A one-dimensional cluster A₂B₂C with contact forces

The real line holds two bosons A of mass 4, two bosons B of mass 1 and one particle C of mass 1. H = Σpᵢ²/2mᵢ + Σgᵢⱼδ(xᵢ − xⱼ) over ten pairs (ħ = 1), where g(AA) = −2, g(AB) = −1, g(AC) = −2, g(BB) = 0 and g(BC) = −2. Is A₂B₂C stable, and where is the bottom E of its spectrum?

Decimal bounds, including those on the margin of stability, are rounded outwards (lower ones down, upper ones up). Percentages come from the printed bounds.

A pair of reduced mass μ has the cusp exp(−κ|x|), with κ = −μg: κ(AA) = 2 × 2 = 4, κ(AB) = 1 × 4/5 = 4/5, κ(AC) = 2 × 4/5 = 8/5, κ(BB) = 0 × 1/2 = 0 and κ(BC) = 2 × 1/2 = 1. So A₂ is bound at −½ × 4 × 2 = −4, AB is bound at −½ × 4/5 × 1 = −2/5, AC is bound at −½ × 8/5 × 2 = −8/5 and BC is bound at −½ × 1 × 2 = −1.

Hall–Post: the internal kinetic energy is the sum of the pairs' relative ones with weights (mᵢ + mⱼ)/11, and each weight divides that pair's energy. That gives E ≥ −4/(8/11) − 4 × (2/5)/(5/11) − 2 × (8/5)/(5/11) − 2 × 1/(2/11) = −1353/50 = −27.0600.

Barta: E is at least the least Hψ/ψ of any positive ψ. The product ψ of the ten cusps cancels every δ, and decays in each gap at the rate a = Σκ of the pairs spanning it. With vᵢ = −∂ᵢ ln ψ/mᵢ, the 16 orderings up to reflection have
ordering | a | v | Hψ/ψ = −Σ½mv² | probability, rounded to sum to 1
AABBC | 36/5, 32/5, 29/5, 26/5 | −9/5, 1/5, 3/5, 3/5, 26/5 | −511/25 | 0.0420
AABCB | 36/5, 32/5, 29/5, 13/5 | −9/5, 1/5, 3/5, 16/5, 13/5 | −381/25 | 0.0841
AACBB | 36/5, 32/5, 26/5, 13/5 | −9/5, 1/5, 6/5, 13/5, 13/5 | −351/25 | 0.0938
ABABC | 36/5, 41/5, 29/5, 26/5 | −9/5, −1, 3/5, 3/5, 26/5 | −107/5 | 0.0328
ABACB | 36/5, 41/5, 29/5, 13/5 | −9/5, −1, 3/5, 16/5, 13/5 | −81/5 | 0.0656
ABBAC | 36/5, 41/5, 46/5, 26/5 | −9/5, −1, −1, 1, 26/5 | −23 | 0.0207
ABBCA | 36/5, 41/5, 46/5, 36/5 | −9/5, −1, −1, 2, 9/5 | −399/25 | 0.0149
ABCAB | 36/5, 41/5, 41/5, 13/5 | −9/5, −1, 0, 7/5, 13/5 | −357/25 | 0.0464
ABCBA | 36/5, 41/5, 41/5, 36/5 | −9/5, −1, 0, 1, 9/5 | −349/25 | 0.0084
ACABB | 36/5, 46/5, 26/5, 13/5 | −9/5, −2, 1, 13/5, 13/5 | −431/25 | 0.0653
ACBAB | 36/5, 46/5, 41/5, 13/5 | −9/5, −2, 1, 7/5, 13/5 | −407/25 | 0.0414
BAABC | 13/5, 41/5, 29/5, 26/5 | −13/5, −7/5, 3/5, 3/5, 26/5 | −543/25 | 0.0909
BAACB | 13/5, 41/5, 29/5, 13/5 | −13/5, −7/5, 3/5, 16/5, 13/5 | −413/25 | 0.1818
BABAC | 13/5, 41/5, 46/5, 26/5 | −13/5, −7/5, −1, 1, 26/5 | −583/25 | 0.0573
BACAB | 13/5, 41/5, 41/5, 13/5 | −13/5, −7/5, 0, 7/5, 13/5 | −73/5 | 0.0643
BBAAC | 13/5, 26/5, 46/5, 26/5 | −13/5, −13/5, −1, 1, 26/5 | −607/25 | 0.0903
The least value, in BBAAC, proves E ≥ −607/25 = −24.2800. The probabilities go as 1/Πa, halved for ABCBA and BACAB with no separate mirror image, and averaging with their unrounded values gives E ≤ −17.9608.

The v need not be a gradient. Squaring ∂ᵢ + mᵢvᵢ proves E ≥ −max Σ½mv² whenever the separation speeds of two neighbours, before and after their exchange, add up to at least −2g: 4 for AA, 2 for AB, 4 for AC, 0 for BB and 4 for BC. The optimum rounds to this, with v reversed and negated in mirror images.
ordering | v | Σ½mv²
AABBC | −1.79, 0.21, 0.82, 0.82, 4.72 | 18.308
AABCB | −1.89, 0.11, 0.48, 3.27, 3.37 | 18.3085
AACBB | −1.97, 0.03, 1.78, 2.99, 2.99 | 18.2879
ABABC | −1.75, −0.81, 0.58, 0.79, 4.66 | 18.2957
ABACB | −1.86, −1.09, 0.54, 3.13, 3.26 | 18.3087
ABBAC | −1.72, −0.79, −0.79, 1, 4.42 | 18.3091
ABBCA | −1.9, −1.13, −1.13, 1.5, 2.08 | 18.2747
ABCAB | −2.01, −1.37, 0.17, 1.58, 2.92 | 18.2891
ABCBA | −2.03, −1.37, 0, 1.37, 2.03 | 18.3605
ACABB | −2.06, −1.21, 1.04, 2.64, 2.64 | 18.35205
ACBAB | −2.08, −1.38, 1.08, 1.48, 2.71 | 18.24105
BAABC | −2.43, −1.37, 0.63, 0.87, 4.56 | 18.2753
BAACB | −2.68, −1.45, 0.55, 2.99, 3.3 | 18.31625
BABAC | −2.41, −1.34, −0.72, 1.04, 4.34 | 18.33545
BACAB | −2.92, −1.56, 0, 1.56, 2.92 | 18.2608
BBAAC | −2.32, −2.32, −0.94, 1.06, 4.21 | 18.25885
In BAACB, for instance, BA has 1.23 + 0.77 = 2 with ABACB, AA has 2 × 2 = 4, AC has 2.44 + 1.56 = 4 with BACAB and CB has 0.31 + 3.69 = 4 with BAABC. Hence E ≥ −18.3605.

For an upper bound, let the rate in a gap depend freely on the two groups that it separates: a = 7.5 for A–AB₂C, 2.8 for B–A₂BC, 4.7 for C–A₂B₂, 6.8 for A₂–B₂C, 8.4 for AB–ABC, 9.1 for AC–AB₂, 5.3 for B₂–A₂C and 5.9 for BC–A₂B.
ordering | probability | v | Σ½mv² | contacts Σga
AABBC | 0.0461 | −1.875, 0.175, 0.9, 1.2, 4.7 | 19.26 | −15 − 6.8 − 9.4 = −31.2
AABCB | 0.0774 | −1.875, 0.175, 0.9, 3.1, 2.8 | 16.22 | −15 − 6.8 − 11.8 − 5.6 = −39.2
AACBB | 0.0861 | −1.875, 0.175, 1.5, 2.5, 2.8 | 15.26 | −15 − 13.6 − 10.6 = −39.2
ABABC | 0.0373 | −1.875, −0.9, 0.625, 1.2, 4.7 | 19.98 | −7.5 − 8.4 − 5.9 − 9.4 = −31.2
ABACB | 0.0626 | −1.875, −0.9, 0.625, 3.1, 2.8 | 16.94 | −7.5 − 8.4 − 11.8 − 5.6 = −33.3
ABBAC | 0.0242 | −1.875, −0.9, −0.7, 1.1, 4.7 | 21.15 | −7.5 − 9.1 − 9.4 = −26
ABBCA | 0.0152 | −1.875, −0.9, −0.7, 1.6, 1.875 | 15.99 | −7.5 − 18.2 − 15 = −40.7
ABCAB | 0.0440 | −1.875, −0.9, 0, 1.4, 2.8 | 15.28 | −7.5 − 16.8 − 16.8 − 2.8 = −43.9
ABCBA | 0.0082 | −1.875, −0.9, 0, 0.9, 1.875 | 14.87 | −7.5 − 16.8 − 16.8 − 7.5 = −48.6
ACABB | 0.0643 | −1.875, −1.6, 0.95, 2.5, 2.8 | 17.16 | −15 − 18.2 − 5.3 = −38.5
ACBAB | 0.0406 | −1.875, −1.6, 0.7, 1.4, 2.8 | 16.40 | −15 − 18.2 − 8.4 − 2.8 = −44.4
BAABC | 0.0999 | −2.8, −1.4, 0.625, 1.2, 4.7 | 20.39 | −2.8 − 16.8 − 5.9 − 9.4 = −34.9
BAACB | 0.1677 | −2.8, −1.4, 0.625, 3.1, 2.8 | 17.35 | −2.8 − 16.8 − 11.8 − 5.6 = −37
BABAC | 0.0648 | −2.8, −1.4, −0.7, 1.1, 4.7 | 21.55 | −2.8 − 8.4 − 9.1 − 9.4 = −29.7
BACAB | 0.0589 | −2.8, −1.4, 0, 1.4, 2.8 | 15.68 | −2.8 − 16.8 − 16.8 − 2.8 = −39.2
BBAAC | 0.1027 | −2.8, −2.5, −0.95, 1.1, 4.7 | 22.32 | −5.3 − 18.2 − 9.4 = −32.9
The unrounded entries give E ≤ −18.1167, and sums of 3, 8 and 24 such functions, with identical particles told apart and then symmetrized, give −18.1370, −18.1658 and −18.1815 (4.0 s).

Against E ≤ −18.1815, relative gaps are 49% for Hall–Post, 34% for Barta and 0.63% for the unrounded v, whose bound is −18.2965 (0.10 s). Uncertified, the optimum's multipliers (and the trial state) give probability 0.159 (0.165) to BAACB, 0.122 (0.111) to BBAAC and 0.115 (0.107) to BAABC, the trial state's three likeliest orderings, while ⟨δ⟩ is 4.75 (4.78) for AA, 1.98 (2.00) for AB, 2.90 (2.85) for AC, 1.26 (1.29) for BB and 1.90 (1.84) for BC.

The same bound on the fragments gives thresholds of at least −13.7507 for B + A₂BC, at least −9.3540 for B₂ + A₂C, at least −6.9889 for C + A₂B₂, at least −6.4866 for BC + A₂B, at least −6.4251 for A + AB₂C, at least −6.1436 for A₂ + B₂C, at least −4.3373 for AB + ABC and at least −2.4082 for AC + AB₂. So A₂B₂C is stable, by at least 4.4308, or about 24% of |E|.